Ground state of 12 particles with the inverse-cube repulsion 1/r³ in a 2D Mexican-hat trap

12 identical classical particles move in 2 dimensions, each with the energy U = ρ⁴/4 − ρ²/2 at distance ρ from the centre. Each of the 66 pairs adds v = 1/r³, with r the straight-line distance. Enclose the lowest energy E₀ over all configurations.

Bounds, including the cost of any other n, are rounded outwards (lower ones down, upper ones up). Gaps come from the printed bounds.

The tangent in r² at r = 2.07 gives v ≥ 0.28185 − 0.039468r² (rounded outwards). As Σ_pairs r² ≤ 12 Σρ², each particle is left with U − 0.473616ρ² ≥ −0.94793, and E₀ ≥ 7.2. A regular 12-gon at ρ = 1.7 has the distances 0.88, 1.7, 2.404, 2.944, 3.284, 3.4. Unrounded, they give v = 1.4675, 0.20354, 0.071963, 0.039172, 0.028231, 0.025443, with U = 0.643025, so E₀ ≤ 29.60.

The best of 600 numerical descents (3 mirror lines), with its particles grouped by ρ, and with distances and energies from the unrounded positions:
particles | ρ | azimuths φ (°) | nearest r | ΣU | Σv within
3 | 0.698 | 60 180 300 | 1.125 | −0.553 | 1.696
9 | 1.62 to 1.75 | 0 39 81 120 159 201 240 279 321 | 1.12 to 1.14 | 6.103 | 7.072
Pairs between rows add 7.864. The total, verified and rounded up, gives E₀ ≤ 22.182.

Let K(x, x′) = Σ_m K_m(ρ, ρ′) cos m(φ − φ′). If each K_m is a positive semidefinite form in a few functions of ρ, then Σ_ij K, with i = j included, is a sum of squares. Subtracting it and sharing the one-body terms among the pairs gives E₀ ≥ 66 min [v − 2K(x, x′) + W(x) + W(x′)] with W = [U − K(x, x)]/11. With functions adapted to the trial configuration above, a semidefinite program picks K at sampled positions, and the minimum is then bounded rigorously on small cells, and far out by the growth of U. Its dual, the relaxed optimum, is a pair distribution that no configuration need have. The table gives its (uncertified) particle count and mean ρ in zones cut midway between the rows above. Gaps are relative to 12a|v′(a)| = 25.6, with a = 1.12 the median nearest distance.
functions for m = 0, 1, … | relaxed optimum | lower bound | gap | seconds
3 1 1 1 | 0.67 at 0.66, 11.33 at 1.43 | 14.95 | 28% | 7.4
4 2 2 1 1 | 1.91 at 0.71, 10.09 at 1.62 | 18.56 | 14% | 7.7
5 3 3 2 2 1 1 1 | 2.8 at 0.71, 9.2 at 1.68 | 21.700 | 1.9% | 10
6 5 4 4 3 3 2 2 2 1 1 1 | 2.98 at 0.7, 9.02 at 1.71 | 22.157 | 0.098% | 14
8 7 6 6 5 5 4 4 3 3 3 2 2 2 1 1 | 3 at 0.7, 9 at 1.71 | 22.168 | 0.055% | 15

A harmonic costs nothing on a thin ring where its own sum vanishes. On the trial's largest row, the unrounded angles give Σ_ij cos m(φ − φ′) = 0, 0, 0.03, 0, 0, 0.1, 0, 0, 80.53, 0, 0, 0.45, 0, 0 for m = 1 to 14. Most of the best kernel's gap of 0.014 is lost in passing from sampled positions to whole cells.

The number n of particles with ρ < 1.1875 is 3 in the trial and 3 in the best kernel's relaxed optimum. Once n is fixed, pairs with two, one or no particles there can have separate minima. For n = 3 a new kernel gives 3 × 0.340985 + 27 × 0.34197 + 36 × 0.330987 ≥ 22.171. One more kernel is made for n = 0 to 2 together and one for n = 4 to 12 together (58 s in all), and each n takes the best bound from any kernel, the earlier ones included:
n | E, at least
0 | 23.589
1 | 23.178
2 | 22.622
3 | 22.171
4 | 22.538
5 | 22.997
6 to 12 | 23.463
Every ground state thus has n = 3, and any other n costs at least 0.35 more. In all, 22.171 ≤ E₀ ≤ 22.182, a gap of 0.043% against the tangent's 59%.